A quantum dot of 24 unit cubes in three layers

Layer 1:
· A · ·
B C D E
F G H I

Layer 2:
J K · ·
L M N O
P Q R S

Layer 3:
· T · ·
· U · ·
V W X ·

Layers are stacked along z, with x to the right and y up the page. Bound the lowest eigenvalue λ of the continuum −∇² in the union of A to X, with ψ = 0 on its surface. Then bound the probabilities of some well-occupied cubes.

Bounds, including those on probabilities, are rounded outwards (lower ones down, upper ones up). Gaps and the probabilities' ranges come from the printed bounds.

Enlarging the dot lowers λ, so the enclosing 4×3×3 box gives λ ≥ π²(1/16 + 1/9 + 1/9) ≥ 2.810. The ball of the same volume 24, with a radius just under 1.7895, lies lower too (Faber–Krahn), so λ ≥ π²/1.7895² ≥ 3.082. Along a wall-to-wall chord of length ℓ, the kinetic energy is at least π²/ℓ² per unit probability. Summed over the axis-parallel chords through a point, 1/ℓ² is 1/16 + 1/9 + 1/9 = 41/144 in C, G, M, P and Q; 1/9 + 1/9 + 1/9 = 1/3 in W; 1/16 + 1/9 + 1/4 = 61/144 in F, H, L and R; 1/9 + 1/9 + 1/4 = 17/36 in K; 1/16 + 1/4 + 1/4 = 9/16 in B, D, E, I, N, O and S; 1/9 + 1/9 + 1 = 11/9 in A, T, U, V and X; and no less in J. So λ ≥ 41π²/144 ≥ 2.810.

A plane section, which costs at least its own lowest level (certified separately), can replace two of the chords. Each cube then pays for its section and for the chord normal to it.

normal | sections and their lower bounds | a cheapest cube | λ ≥
x | ACGKMQTUW 2.19; BFJLPV 4.47; DHNRX 4.69; EIOS 4.93 | C: 2.19 + π²/16 | 2.80
y | FGHIPQRSVWX 1.94; BCDELMNOU 2.88; AJKT 8.10 | G: 1.94 + π²/9 | 3.03
z | JKLMNOPQRS 2.53; ABCDEFGHI 2.88; TUVWX 8.00 | K: 2.53 + π²/9 | 3.62

The inscribed 4×2×2 box BCDEFGHILMNOPQRS gives λ ≤ 9π²/16 ≤ 5.552. A better trial state mixes the normalized ground states of four boxes, each extended by zero: u₁ on BCDEFGHILMNOPQRS (4×2×2, level 5.552), u₂ on ACGKMQTUW (1×3×3, level 12.07), u₃ on FGHPQRVWX (3×1×3, level 12.07) and u₄ on JKLMPQ (2×3×1, level 13.44). Where they overlap, (∫uᵢuⱼ, ∫∇uᵢ·∇uⱼ) is (0.380, 1.07) for u₁u₂; (0.433, 1.82) for u₁u₃; (0.291, 1.23) for u₁u₄; (0.256, 0.844) for u₂u₃; (0.429, 2.01) for u₂u₄; (0.207, 0.684) for u₃u₄. These are rounded to the safe side, and ψ = 10u₁ + 2u₂ + u₃ + u₄ has ∫ψ² ≥ 138.834 and ∫|∇ψ|² ≤ 745.574, so λ ≤ 5.371.

Hersch's method gives each shared face its own number p, and adds p∫ψ² over that face to the energy on one side and −p∫ψ² on the other, which changes nothing in total. Each cube then separates into intervals with these Robin coefficients at their ends (∞ at walls), and λ is at least the lowest cube's level. The table gives each interval's two coefficients and its ground state, with rounded constants and coordinates measured within the cube, and adds up the exact levels, each rounded down.

cube | x ends: ground state | y | z | level ≥
A | (∞, ∞): sin(πx) | (−2.4, ∞): sinh(2.36(1−y)) | (∞, −0.9): sin(0.542z) | 9.86 − 5.56 + 0.29 = 4.59
B | (∞, −0.8): sin(0.759x) | (0.4, ∞): sin(1.79(1−y)) | (∞, −0.7): sin(0.921z) | 0.57 + 3.20 + 0.84 = 4.61
C | (0.8, 0.5): cos(1.08x − 0.64) | (0.2, 2.4): sin(1.25(1−y) + 0.48) | (∞, −0.3): sin(1.35z) | 1.15 + 1.56 + 1.82 = 4.53
D | (−0.5, 1.1): sin(0.204(1−x) + 0.18) | (0.1, ∞): sin(1.63(1−y)) | (∞, −0.3): sin(1.35z) | 0.04 + 2.66 + 1.82 = 4.52
E | (−1.1, ∞): sinh(0.553(1−x)) | (0, ∞): cos(πy/2) | (∞, 0): sin(πz/2) | −0.31 + 2.46 + 2.46 = 4.61
F | (∞, −0.6): sin(1.05x) | (∞, −0.4): sin(1.26y) | (∞, −0.3): sin(1.35z) | 1.10 + 1.59 + 1.82 = 4.51
G | (0.6, 0.2): cos(0.848x − 0.62) | (∞, −0.2): sin(1.43y) | (∞, −0.3): sin(1.35z) | 0.71 + 2.05 + 1.82 = 4.58
H | (−0.2, 1): cos(0.686x + 0.28) | (∞, −0.1): sin(1.50y) | (∞, −0.3): sin(1.35z) | 0.47 + 2.26 + 1.82 = 4.55
I | (−1, ∞): (1−x) | (∞, 0): sin(πy/2) | (∞, −0.2): sin(1.43z) | 2.46 + 2.05 = 4.51
J | (∞, −1.9): sinh(1.80x) | (−1.6, ∞): sinh(1.43(1−y)) | (∞, ∞): sin(πz) | −3.24 − 2.04 + 9.86 = 4.58
K | (1.9, ∞): sin(2.27(1−x)) | (−1.8, ∞): sinh(1.68(1−y)) | (0.9, 2.2): cos(1.51z − 0.54) | 5.14 − 2.82 + 2.27 = 4.59
L | (∞, −1): x | (0, 1.6): cos(1.01y) | (0.7, ∞): sin(1.92(1−z)) | 1.01 + 3.68 = 4.69
M | (1, 0.9): cos(1.28x − 0.66) | (0.1, 1.8): sin(1.11(1−y) + 0.55) | (0.3, 2.3): sin(1.29(1−z) + 0.51) | 1.63 + 1.22 + 1.66 = 4.51
N | (−0.9, 1): sinh(0.881(1−x) + 1.4) | (−0.1, ∞): sin(1.50(1−y)) | (0.3, ∞): sin(1.74(1−z)) | −0.78 + 2.26 + 3.03 = 4.51
O | (−1, ∞): (1−x) | (−0.2, ∞): sin(1.43(1−y)) | (0, ∞): cos(πz/2) | 2.05 + 2.46 = 4.51
P | (∞, −0.8): sin(0.759x) | (∞, 0): sin(πy/2) | (0.3, 2): sin(1.25(1−z) + 0.56) | 0.57 + 2.46 + 1.55 = 4.58
Q | (0.8, 0.4): cos(1.03x − 0.66) | (∞, −0.1): sin(1.50y) | (0.3, 1.3): cos(1.12z − 0.26) | 1.06 + 2.26 + 1.25 = 4.57
R | (−0.4, 1.3): sin(0.539(1−x) + 0.39) | (∞, 0.1): sin(1.63y) | (0.3, 2.3): sin(1.29(1−z) + 0.51) | 0.29 + 2.66 + 1.66 = 4.61
S | (−1.3, ∞): sinh(0.978(1−x)) | (∞, 0.2): sin(1.69y) | (0.2, ∞): sin(1.69(1−z)) | −0.96 + 2.85 + 2.85 = 4.74
T | (∞, ∞): sin(πx) | (−1.2, ∞): sinh(0.790(1−y)) | (−2.2, ∞): sinh(2.14(1−z)) | 9.86 − 0.63 − 4.58 = 4.65
U | (∞, ∞): sin(πx) | (−0.7, 1.2): sinh(0.541(1−y) + 0.49) | (−2.3, ∞): sinh(2.25(1−z)) | 9.86 − 0.30 − 5.06 = 4.50
V | (∞, −1.5): sinh(1.29x) | (∞, ∞): sin(πy) | (−2, ∞): sinh(1.92(1−z)) | −1.66 + 9.86 − 3.67 = 4.53
W | (1.5, 1): cos(1.42x − 0.81) | (∞, 0.7): sin(1.92y) | (−1.3, ∞): sinh(0.978(1−z)) | 2.02 + 3.68 − 0.96 = 4.74
X | (−1, ∞): (1−x) | (∞, ∞): sin(πy) | (−2.3, ∞): sinh(2.25(1−z)) | 9.86 − 5.06 = 4.80

Hence λ ≥ 4.50, set by U, which beats the planes' 3.62. Subdividing tightens this. Each row below uses the optimal p on its grid for the lower bound, and Rayleigh–Ritz with piecewise triquadratic functions for the upper one. Graded parts grow as 1:3:5 from both ends.

parts per side | numbers p | functions | lower | upper | gap/upper | time
1 | 42 | 91 | 4.57 | 4.97 | 8.0% | 20 ms
2 equal | 456 | 1095 | 4.66 | 4.91 | 5.1% | 70 ms
4 equal | 4128 | 10447 | 4.76 | 4.88 | 2.5% | 1.4 s
4 graded | 4128 | 10447 | 4.791 | 4.868 | 1.6% | 1.5 s
6 graded | 14472 | 37271 | 4.824 | 4.864 | 0.82% | 21 s

Add a potential ±v where the ground state has probability P. As a trial state it gives λ(±v) ≤ λ ± vP, so with λ ≤ 4.864, Hersch's lower bounds on λ(+v) and λ(−v) confine P.

place | v | λ(+v) ≥ | λ(−v) ≥ | proved range of P | best trial state
M | 2 | 5.115 | 4.347 | 12.5% to 25.9% | 18.3%
Q | 2 | 5.032 | 4.466 | 8.4% to 19.9% | 14.0%
C | 2 | 4.988 | 4.525 | 6.2% to 17.0% | 11.4%